The electron repulsion of trans-HAsAsH from density matrices under an energy cap

HAsAsH is a chain H–As–As–H with dihedral angle τ (0° is cis), with its middle bond along z, lying in the yz plane when planar. It has As–H = 1.54 Å, As–As = 2.26 Å, ∠HAsAs = 93° and τ = 180°. Ĥ is the Coulomb Hamiltonian of 8 electrons (60 more are frozen) in 8 orbitals: 12bu² 12ag² 13ag² 5au² of Hartree–Fock (RHF) in cc-pVDZ, and the 4 virtual combinations closest to the STO-3G space. Its rounded integrals define a finite-basis problem, not the continuum one. Energies are in mEh, with totals counted from E(RHF) = −4469.489 Eh. The Fock levels are 12bu −469 (77% on As), 12ag −449 (57% on As), 13ag −352 (94% on As), 5au −324 (100% on As), 5bg 58 (100% on As), 13bu 254 (91% on As), 14bu 370 and 14ag 370. Percentages are uncertified weights of orbitals on sets of like atoms and, below, of vectors in excitations i → a of the RHF determinant (only the largest are listed).

ψ is the lowest of 480 ¹Ag states (in C₂h), and A is the electron repulsion, Σ1/r_ij over pairs of the 8 active electrons (in Eh). Operators are projected on these states. Enclose ⟨A⟩ in ψ by semidefinite programs over the 334 elements of the one- and two-electron density matrices, given the electron number N, the spin S and an upper bound U on the energy. Bounds are rounded outwards. Widths are taken from the printed bounds; other table entries, intermediate steps and diagnostics use unrounded values.

On the ¹Ag states, verified factorizations give A₋ = 7.07 ≤ A ≤ A₊ = 9.97. Every state has ⟨O†O⟩ ≥ 0 for O ~ aa (D), a†a† (Q) and a†a (G), and ⟨O†O + OO†⟩ ≥ 0 for aaa (T1) and a†aa (T2). For O ~ a†a that keep its spin and spatial symmetry, the eigenstate ψ also obeys 6 Brillouin equations ⟨[Ĥ, O]⟩ = 0 (B) and, being the lowest, stability, ⟨[O†, [Ĥ, O]]⟩ ≥ 0 (St). So ⟨A⟩ lies between the extremes of A over all density matrices that pass these tests and have ⟨Ĥ⟩ ≤ U; no gap is needed. With U = −67.54, from full CI, verified dual solutions give these intervals, whose widths are in units of 0.108, the distance from RHF's 7.511 to the uncertified true 7.403:
conditions | largest block | seconds | energy ≥ | ⟨A⟩ | width
D and occupations ≤ 2 | 14 | 0.42 | −1555 | [4.77, 7.59] | 26
DQ | 14 | 0.51 | −656 | [5.57, 7.56] | 18
DQG | 20 | 0.90 | −75.9 | [7.32, 7.46] | 1.3
DQG + B | 20 | 0.84 | −75.9 | [7.353, 7.425] | 0.67
DQG + T1 + T2 | 144 | 27 | −67.82 | [7.390, 7.415] | 0.23
DQG + T1 + T2 + B | 144 | 27 | −67.82 | [7.396, 7.409] | 0.12

B removes 49% of the DQG width. It cannot raise the energy bound, since the relaxed set is closed under orbital rotations. T1 and T2 take the distance from that bound to U from 8.36 to 0.28, for which a square-root law predicts a width of 0.14×√(0.28/8.36) ≈ 0.026; it is 0.025. Keeping occupations between 0 and 2, DQG + B gives [7.335, 7.428] without D, [7.336, 7.428] without Q and [5.57, 7.45] without G.

On states of this N and S, with the squares O†O sorted by O's spin, the DQG certificates read, with rounded multipliers, A − 7.32 ⪰ 0.00362(U − Ĥ) + squares, whose mean in ψ includes 56% from singlet G, 21% from triplet G and 11% from singlet D; and 7.46 − A ⪰ 0.00437(U − Ĥ) + squares, whose mean in ψ includes 56% from singlet G, 23% from triplet G and 10% from singlet D. DQG's extreme one-electron density matrices (uncertified) differ most in:
element | at the minimum | in ψ | at the maximum
12bu–13bu | −0.064 | 0.023 | 0.124
12ag–14ag | 0.087 | 0.005 | −0.059
13ag–14ag | 0.090 | 0.033 | −0.015
12bu–14bu | 0.060 | 0.025 | −0.031
The minimum has |⟨[Ĥ, O]⟩| = 110 for the rotation of 12bu into 13bu, and a violated doublet T2 condition, led by a†(5bg) a(5au) a(5bg). The maximum has |⟨[Ĥ, O]⟩| = 110 for the rotation of 12bu into 13bu, and a violated doublet T2 condition, led by a†(5bg) a(5au) a(5bg).

Looser caps give these intervals, beside the extremes over genuine states under the same cap:
cap U | all ¹Ag states (uncertified) | DQG | DQG + B | DQG + B + St
none | – | [7.04, 10.01] | [7.14, 10.01] | [7.14, 8.37]
0 (RHF) | [7.24, 7.61] | [7.21, 7.62] | [7.29, 7.52] | [7.29, 7.52]
−63.4 (CISD) | [7.358, 7.451] | [7.31, 7.48] | [7.346, 7.434] | [7.346, 7.434]
−67.54 (full CI) | [7.4016, 7.4040] | [7.32, 7.46] | [7.353, 7.425] | [7.353, 7.425]

Under the RHF cap, DQG + B gives a narrower interval than perfect knowledge of which density matrices belong to states would. With no cap, B and St leave 41% of DQG's interval, and B alone 97%. The RHF value, 7.5107, is first excluded by DQG, and DQG + T1 + T2 + B proves that correlation in this space lowers ⟨A⟩ by 0.101 to 0.115 Eh.